Building a superpotential for a potential that changes its power in two dimensions, one function at a time

In the continuum in two dimensions, H = −∇² + V(r) (ħ = 1, mass ½), with V(r) = 30(1 + r²)^(3/2). Bound the lowest level E with m = 0 and with |m| = 2 by factorizing H. Errors are relative to the kinetic energy.

Bounds are rounded outwards (lower ones down, upper ones up). Errors come from the printed numbers, unless stated otherwise; those marked "under" are worst cases, rounded up.

For m = 0 and any φ(r), let A = d/dr − 1/(2r) + φ. On reduced radial functions H = A†A + L, where L = V + φ′ + φ/r − φ², so E ≥ inf L (Barta), as A†A ≥ 0. If the solution of Au = 0 has a finite norm and energy, it gives the upper bound ⟨L⟩. Maximizing inf L is a convex problem. Of 33 candidate terms, each step adds the one that does best and can be rounded and proved in interval arithmetic, with near ties going to the shorter formula. A few of the others, picked by rank, are compared with it, using unrounded and uncertified optima. The tables give each step's bounds, L at a few radii, and the time to round and prove the lower bound. Errors are measured from the middle of the node count's interval.

1. Alone, r leaves an error of 3.0%. Using r/√(1 + r²) instead would make it 5.2 times as large, and using r/(1 + r²) instead would make it 9.1 times as large. With φ = 6.9r, L = 13.8 − 47.61r² + 30(1 + r²)^(3/2) ≥ 43.64, tightest at r ≈ 0.35. Here u = √r exp(−3.45r²).
2. Adding r e^(−r²) removes 92% of the error. That gain would be 97% as large with r/√(1 + r²), under 1% with e^(−r) and under 1% with a constant. With φ = 7.7r − 0.78r e^(−r²), L = 15.4 − 59.29r² + 30(1 + r²)^(3/2) − 1.56e^(−r²) + 13.572r²e^(−r²) − 0.6084r²e^(−2r²) ≥ 43.838, tightest at r ≈ 0 and 0.51. Here u = √r exp(−3.85r² − 0.39e^(−r²)).
3. Adding r/(1 + r²) removes 76% of the error. That gain would be 98% as large with r e^(−4r²), 24% with a constant and under 1% with 1/r. With φ = 7.64r − 1.54r e^(−r²) + 0.8276r/(1 + r²), L = 15.28 − 58.3696r² + 30(1 + r²)^(3/2) + 1.6552/(1 + r²) − 12.645728r²/(1 + r²) − 2.34012176r²/(1 + r²)² − 3.08e^(−r²) + 26.6112r²e^(−r²) + 2.549008r²e^(−r²)/(1 + r²) − 2.3716r²e^(−2r²) ≥ 43.8513, tightest at r ≈ 0.25 and 0.63.
4. Adding r/√(1 + r²) removes 92% of the error. That gain would be 79% as large with r e^(−4r²). With φ = 12.48r + 1.12r e^(−r²) + 2.948r/(1 + r²) − 9.62r/√(1 + r²), φ′ = 12.48 + 1.12(1 − 2r²)e^(−r²) − 2.948(1 + r)(r − 1)/(1 + r²)² − 9.62/(1 + r²)^(3/2) and L ≥ 43.85519, tightest at r ≈ 0.27 and 0.61.
5. Adding r/√(0.25 + r²) removes 82% of the error. That gain would be 96% as large with r/(0.25 + r²). With φ = 12.4r + 1.007r e^(−r²) + 3.047r/(1 + r²) − 9.49906r/√(1 + r²) − 0.013605r/√(0.25 + r²), φ′ = 12.4 + 1.007(1 − 2r²)e^(−r²) − 3.047(1 + r)(r − 1)/(1 + r²)² − 9.49906/(1 + r²)^(3/2) − 0.02721/(1 + 4r²)^(3/2) and L ≥ 43.855456, tightest at r ≈ 0, 0.34 and 0.67.

A validated node count gives 43.85551495 < E < 43.85551496, with a kinetic energy near 7.12.
step | lower | error | upper | error | L(0.03) | L(0.15) | L(0.31) | L(0.52) | L(0.9) | time
1 | 43.64 | 3.0% | 43.866 | 0.15% | 43.80 | 43.75 | 43.65 | 43.88 | 48.29 | 10 ms
2 | 43.838 | 0.25% | 43.85568 | 0.0023% | 43.840 | 43.844 | 43.848 | 43.839 | 44.527 | 40 ms
3 | 43.8513 | 0.059% | 43.855543 | 0.00039% | 43.8551 | 43.8528 | 43.8518 | 43.8541 | 44.077 | 80 ms
4 | 43.85519 | 0.0046% | 43.855514979 | under 5×10⁻⁷% | 43.85597 | 43.85551 | 43.85524 | 43.85540 | 43.8659 | 0.2 s
5 | 43.855456 | 0.00083% | 43.855514958 | under 2×10⁻⁷% | 43.855466 | 43.855530 | 43.855463 | 43.855553 | 43.85709 | 0.6 s

Refitting without one term multiplies the final unrounded error by 100 (r), 13 (r e^(−r²)), 86 (r/(1 + r²)), 41 (r/√(1 + r²)) and 5.5 (r/√(0.25 + r²)). At step 4 the dual optimum (uncertified), the lowest-energy distribution that these terms can't rule out, puts probabilities 0.7624, 0.2372 and 0.0004 at r ≈ 0.255, 0.616 and 1.42. Its ⟨r⟩ ≈ 0.341 and ⟨V⟩ ≈ 36.7 compare with the true 0.333 and 36.7.

For |m| = 2, L = V + φ′ + 5φ/r − φ².

1. Alone, r leaves an error of 2.3%. Using r/√(4 + r²) instead would make it 2.4 times as large, and using r/(4 + r²) instead would make it 3.7 times as large. With φ = 7.3r, L = 43.8 − 53.29r² + 30(1 + r²)^(3/2) ≥ 72.17, tightest at r ≈ 0.63. Here u = r^(5/2) exp(−3.65r²).
2. Adding r e^(−0.25r²) removes 99% of the error. That gain would be 99.8% as large with r/√(4 + r²). With φ = 9.81r − 2.6914r e^(−0.25r²), L = 58.86 − 96.2361r² + 30(1 + r²)^(3/2) − 16.1484e^(−0.25r²) + 54.150968r²e^(−0.25r²) − 7.24363396r²e^(−0.5r²) ≥ 72.6753, tightest at r ≈ 0.58. Here u = r^(5/2) exp(−4.905r² − 5.3828e^(−0.25r²)).
3. Adding r e^(−4r²) removes 85% of the error. That gain would be 99% as large with r/(1 + r²). With φ = 9.798r − 2.6763r e^(−0.25r²) − 0.0086r e^(−4r²), L = 58.788 − 96.000804r² + 30(1 + r²)^(3/2) − 16.0578e^(−0.25r²) + 53.7829248r²e^(−0.25r²) − 7.16258169r²e^(−0.5r²) − 0.0516e^(−4r²) + 0.2373256r²e^(−4r²) − 0.04603236r²e^(−4.25r²) − 0.00007396r²e^(−8r²) ≥ 72.6786, tightest at r ≈ 0 and 0.59.

A validated node count gives 72.6791596 < E < 72.6791598, with a kinetic energy near 22.4.
step | lower | error | upper | error | L(0.2) | L(0.43) | L(0.6) | L(0.79) | L(1) | time
1 | 72.17 | 2.3% | 72.700 | 0.093% | 73.49 | 72.64 | 72.20 | 72.63 | 75.36 | 7 ms
2 | 72.6753 | 0.017% | 72.67915996 | under 2×10⁻⁶% | 72.7012 | 72.6802 | 72.6754 | 72.6807 | 72.6797 | 50 ms
3 | 72.6786 | 0.0025% | 72.67915979 | under 9×10⁻⁷% | 72.67947 | 72.67931 | 72.67861 | 72.67945 | 72.67879 | 0.1 s

At step 2 the dual optimum (uncertified), the lowest-energy distribution that these terms can't rule out, puts probabilities 0.93 and 0.07 at r ≈ 0.582 and 1.11. Its ⟨r⟩ ≈ 0.619 and ⟨V⟩ ≈ 50.2 compare with the true 0.610 and 50.3.

These factorizations alone put the excitation energy between 28.82308 and 28.82371.